15 + 1 unequal charges on the sphere S² with the Coulomb repulsion 1/r

16 classical particles lie on the unit sphere in ℝ³: 15 of kind A with charge q = 1 and 1 of kind B with charge q = 6. A pair at chord distance r has the energy qq′ times 1/r. Enclose the lowest total energy E₀.

Bounds are rounded outwards (lower ones down, upper ones up). Unless stated otherwise, gaps come from the printed bounds, and shares of the gap are rounded so that they add up.

With t = x·y = 1 − r²/2, two unit charges have f(t) = 1/(2 − 2t)^(1/2). The zonal polynomials of S² are P₁ = t, P₂ = (3t² − 1)/2, P₃ = (5t³ − 3t)/2, P₄ = (35t⁴ − 30t² + 3)/8, … By the addition theorem, Σ_ij z_i z_j P_k(t_ij) ≥ 0 for any weights z.

First take z = q. Then any h = Σ c_k P_k ≤ f with c₁, c₂, … ≥ 0 gives E₀ ≥ [441c₀ − 51h(1)]/2, as Σq = 21 and Σq² = 51. That is the Delsarte–Yudin problem for M = 147/17 ≈ 8.647 equal particles. If their low multipoles vanished, a particle's partners would have Σ t^j = M⟨t^j⟩ − 1, with the uniform average ⟨t^j⟩, that is −1, 1.8824, −1, 0.7294, … The best h of degree m touches f at the nodes t of their Gauss or Radau rule, with weights w, and proves 25.5 Σ w f. The table uses the unrounded t and w.
m | t (w) | f(t) | lower bound
1 | −0.131 (7.65) | 0.6650 | 129.6
2 | −1 (1.78), 0.133 (5.87) | 0.5000, 0.7593 | 136.30
3 | −0.701 (3.16), 0.271 (4.49) | 0.5421, 0.8281 | 138.43

A single h touches f at the same t for all pairs, whatever their charges. Instead give pairs of the kinds a and b their own h_ab = c_ab + Σ G_k[a, b] P_k ≤ f. If the matrices G_k are positive semidefinite, each multipole term T_k = ½ Σ_ij q_i q_j G_k[a_i, a_j] P_k(t_ij) is nonnegative, and E is a constant plus Σ_pairs qq′(f − h_ab) + Σ T_k. A certificate of degree 4, checked in interval arithmetic, is
h_AA = 0.84749 + 0.5808 P₁ + 0.35 P₂ + 0.182 P₃ + 0.0653 P₄
h_AB = 0.77476 + 0.3854 P₁ + 0.1291 P₂ + 0.0152 P₃ − 0.0096 P₄
The lone B has no pair of its own, and G_k[B, B] = 0.2558, 0.0477, 0.0013, 0.0015. The G_k pass an exact positivity test, with determinants 3.5×10⁻⁵, 2.8×10⁻⁵, 5.6×10⁻⁶, 5.8×10⁻⁶. The constant is qq′c_ab for each pair, less ½q² Σ_k G_k[a, a] for each particle:
E₀ ≥ 105 × 0.84749 + 90 × 0.77476 − 7.5 × 1.1781 − 18 × 0.3063 = 144.3657.

Semidefinite programs give the best certificates. The middle columns are the dual optimum's nearest shell with at least 0.05 partners, as t (partners), and are uncertified.
degree | A around A | A around B | lower bound | seconds
1 | 0.009 (14) | −0.274 (15) | 130.9 | 0.07
2 | 0.321 (10.79) | −0.108 (11.95) | 138.81 | 0.09
4 | 0.591 (6.09) | 0.076 (8.77) | 144.39 | 0.1
5 | 0.64 (4.98) | 0.144 (7.42) | 145.158 | 0.2
6 | 0.653 (4.64) | 0.149 (7.38) | 145.295 | 0.2
10 | 0.653 (4.64) | 0.159 (7.12) | 145.302 | 0.4
18 | 0.653 (4.63) | 0.162 (7.03) | 145.306 | 0.8

The best of 800 numerical descents (point group C2v) has its nearest pairs in these ranges (up to four in a row).
pairs | t (partners) | energy of all such pairs
A around A | 0.72 to 0.6 (4), 0.48 (0.53), 0.3 (0.53), 0.12 to 0.09 (1.33) | 86.387
A around B | 0.14 to 0.1 (8), −0.63 (6), −1 (1) | 59.061
So 145.306 ≤ E₀ ≤ 145.448. Relative to the correlation energy (the 49.55 saved over random positions), the gap is 14% with a single h of degree 3, and with matrices 29% at degree 1, 13% at 2, 2.1% at 4, 0.59% at 5, 0.31% at 6, 0.29% at 10 and 0.29% at 18.

From unrounded values, the last gap comes from f − h on AA pairs (51%), T₆ (10%), T₅ (8%), T₉ (8%) and other terms, each no larger (23% in all). In the degree-18 certificate, the top eigenvectors of G₁, G₂, …, times the charges, weight a B 3.88, 2.1, 0.4, −0.85, −1.37, −0.79 times as much as an A, against the charge ratio 6.